Counting the levels of a Coulomb potential with an exponential core

In the continuum in three dimensions, H = −½∇² + V(r) in atomic units, with V(r) = −1/r + 10e^(−2r). For E = −0.0053, −0.009 and −0.02, limit the number N(ℓ) of levels below E with angular momentum ℓ, and the total Σ(2ℓ + 1)N(ℓ).

Limits and their constants are rounded outwards to the digits shown (lower ones down, upper ones up), before being turned into whole counts; bounds on q may have an extra margin. The tables' limits and the percentages come from the printed numbers.

In t = ln r, N(ℓ) counts the levels of −d²/dt² − q below −λ², where λ = ℓ + ½ and q = r²(E − V)/0.5. At E = −0.0053, q = 2r − 0.0106r² − 20r²e^(−2r), which peaks at r ≈ 94 and vanishes at 0.129, 1.28 and 189. As q ≤ 94.34 ≤ 10.5², only ℓ ≤ 9 can count (Hardy). Each nodal interval needs its own share of ∫q₊^p dt, where q₊ = max(q, 0) (Bargmann for p = 1, otherwise Glaser–Martin–Grosse–Thirring):
∫q₊ dt ≈ 184.87, times 1/2, gives N ≤ 92.44/λ
∫q₊² dt ≈ 11855, times 3/16, gives N ≤ 2223/λ³
∫q₊⁴ dt ≈ 7.2420×10⁷, times 945/8192, gives N ≤ 8355000/λ⁷
Solvable wells in t, with y ∝ r^b, give both limits. Morse's c + A(2y − y²) has ⌈(√A − √(λ² − c))/|b| − ½⌉ levels. A negative count means none. Interval arithmetic proves:
(a) Aimed at ℓ = 0, y = r/94 allows q ≥ −2.75 + 96(2y − y²), so N ≥ ⌈9.297 − √(λ² + 2.75)⌉.
(b) Aimed at ℓ = 6, y = r/94 allows q ≤ 3.39 + 91(2y − y²), so N ≤ ⌈9.040 − √(λ² − 3.39)⌉ for λ² > 3.39.
(c) Aimed at ℓ = 0, y = r/100 allows q ≤ 100(2y − y²), so N ≤ ⌈9.500 − λ⌉.
The table has the three integral limits that depend on λ, which are to be rounded down, and the lettered ones, which are to be rounded up. Then come the range that all the limits prove, and the true N from a validated node count.
ℓ | p=1 | p=2 | p=4 | (a) | (b) | (c) | proved | N
0 | 184.9 | 17800 | 1070000000 | 7.56 | none | 9.00 | 8–9 | 9
1 | 61.7 | 659 | 489000 | 7.06 | none | 8.00 | 8 | 8
2 | 36.98 | 143 | 13700 | 6.29 | 7.35 | 7.00 | 7 | 7
3 | 26.5 | 51.9 | 1300 | 5.42 | 6.07 | 6.00 | 6 | 6
4 | 20.6 | 24.4 | 224 | 4.50 | 4.94 | 5.00 | 5 | 5
5 | 16.9 | 13.4 | 54.9 | 3.55 | 3.86 | 4.00 | 4 | 4
6 | 14.3 | 8.10 | 17.1 | 2.58 | 2.81 | 3.00 | 3 | 3
7 | 12.4 | 5.27 | 6.26 | 1.61 | 1.77 | 2.00 | 2 | 2
8 | 10.9 | 3.62 | 2.61 | 0.63 | 0.75 | 1.00 | 1 | 1
9 | 9.74 | 2.60 | 1.20 | −0.35 | −0.27 | 0.00 | 0 | 0
The total, 285, is bracketed by 8 + 24 + 35 + 42 + 45 + 44 + 39 + 30 + 17 = 284 and 9 + 24 + 35 + 42 + 45 + 44 + 39 + 30 + 17 = 285. For ℓ ≤ 9, Bargmann alone allows 1788, and all the integrals 1284. Numerically, as λ rises from ½, N drops at λ ≈ 0.54, 2.16, 3.21, 4.21, 5.21, 6.21, 7.21, 8.21 and 9.21. These have Σλ ≈ 46.17 and Σλ³ ≈ 2208, which are 50% and 99% of their Lieb–Thirring limits, 92.44 and 2223.

At E = −0.009, q = 2r − 0.018r² − 20r²e^(−2r), which peaks at r ≈ 56 and vanishes at 0.129, 1.28 and 111. As q ≤ 55.56 ≤ 7.5², only ℓ ≤ 6 can count. The integrals are about 107.31, 4104.0 and 8709200, so N ≤ 53.66/λ, 769.5/λ³ and 1005000/λ⁷.
(a) Aimed at ℓ = 0, y = r/56 allows q ≥ −2.78 + 58(2y − y²), so N ≥ ⌈7.115 − √(λ² + 2.78)⌉.
(b) Aimed at ℓ = 4, y = r/56 allows q ≤ 0.7 + 55(2y − y²), so N ≤ ⌈6.917 − √(λ² − 0.7)⌉ for λ² > 0.7.
(c) Aimed at ℓ = 0, y = r/60 allows q ≤ 61(2y − y²), so N ≤ ⌈7.311 − λ⌉.
ℓ | p=1 | p=2 | p=4 | (a) | (b) | (c) | proved | N
0 | 107.4 | 6160 | 129000000 | 5.37 | none | 6.82 | 6–7 | 6
1 | 35.8 | 228 | 58900 | 4.87 | 5.68 | 5.82 | 5–6 | 6
2 | 21.5 | 49.3 | 1650 | 4.11 | 4.57 | 4.82 | 5 | 5
3 | 15.4 | 17.95 | 157 | 3.23 | 3.52 | 3.82 | 4 | 4
4 | 11.93 | 8.45 | 26.9 | 2.31 | 2.50 | 2.82 | 3 | 3
5 | 9.76 | 4.63 | 6.61 | 1.36 | 1.49 | 1.82 | 2 | 2
6 | 8.26 | 2.81 | 2.06 | 0.40 | 0.48 | 0.82 | 1 | 1
The total, 139, is bracketed by 6 + 15 + 25 + 28 + 27 + 22 + 13 = 136 and 7 + 18 + 25 + 28 + 27 + 22 + 13 = 140.

At E = −0.02, q = 2r − 0.04r² − 20r²e^(−2r), which peaks at r ≈ 25 and vanishes at 0.129, 1.29 and 50.0. As q ≤ 25 ≤ 5.5², only ℓ ≤ 4 can count. The integrals are about 46.214, 822.38 and 356880, so N ≤ 23.11/λ, 154.2/λ³ and 41170/λ⁷.
(a) Aimed at ℓ = 0, y = r/25 allows q ≥ −3.01 + 28(2y − y²), so N ≥ ⌈4.791 − √(λ² + 3.01)⌉.
(b) Aimed at ℓ = 0, y = r/25 allows q ≤ 25(2y − y²), so N ≤ ⌈4.500 − λ⌉.
ℓ | p=1 | p=2 | p=4 | (a) | (b) | proved | N
0 | 46.3 | 1240 | 5270000 | 2.98 | 4.00 | 3–4 | 4
1 | 15.5 | 45.7 | 2410 | 2.49 | 3.00 | 3 | 3
2 | 9.25 | 9.87 | 67.5 | 1.74 | 2.00 | 2 | 2
3 | 6.61 | 3.60 | 6.40 | 0.88 | 1.00 | 1 | 1
4 | 5.14 | 1.70 | 1.11 | −0.04 | 0.00 | 0 | 0
The total, 30, is bracketed by 3 + 9 + 10 + 7 = 29 and 4 + 9 + 10 + 7 = 30.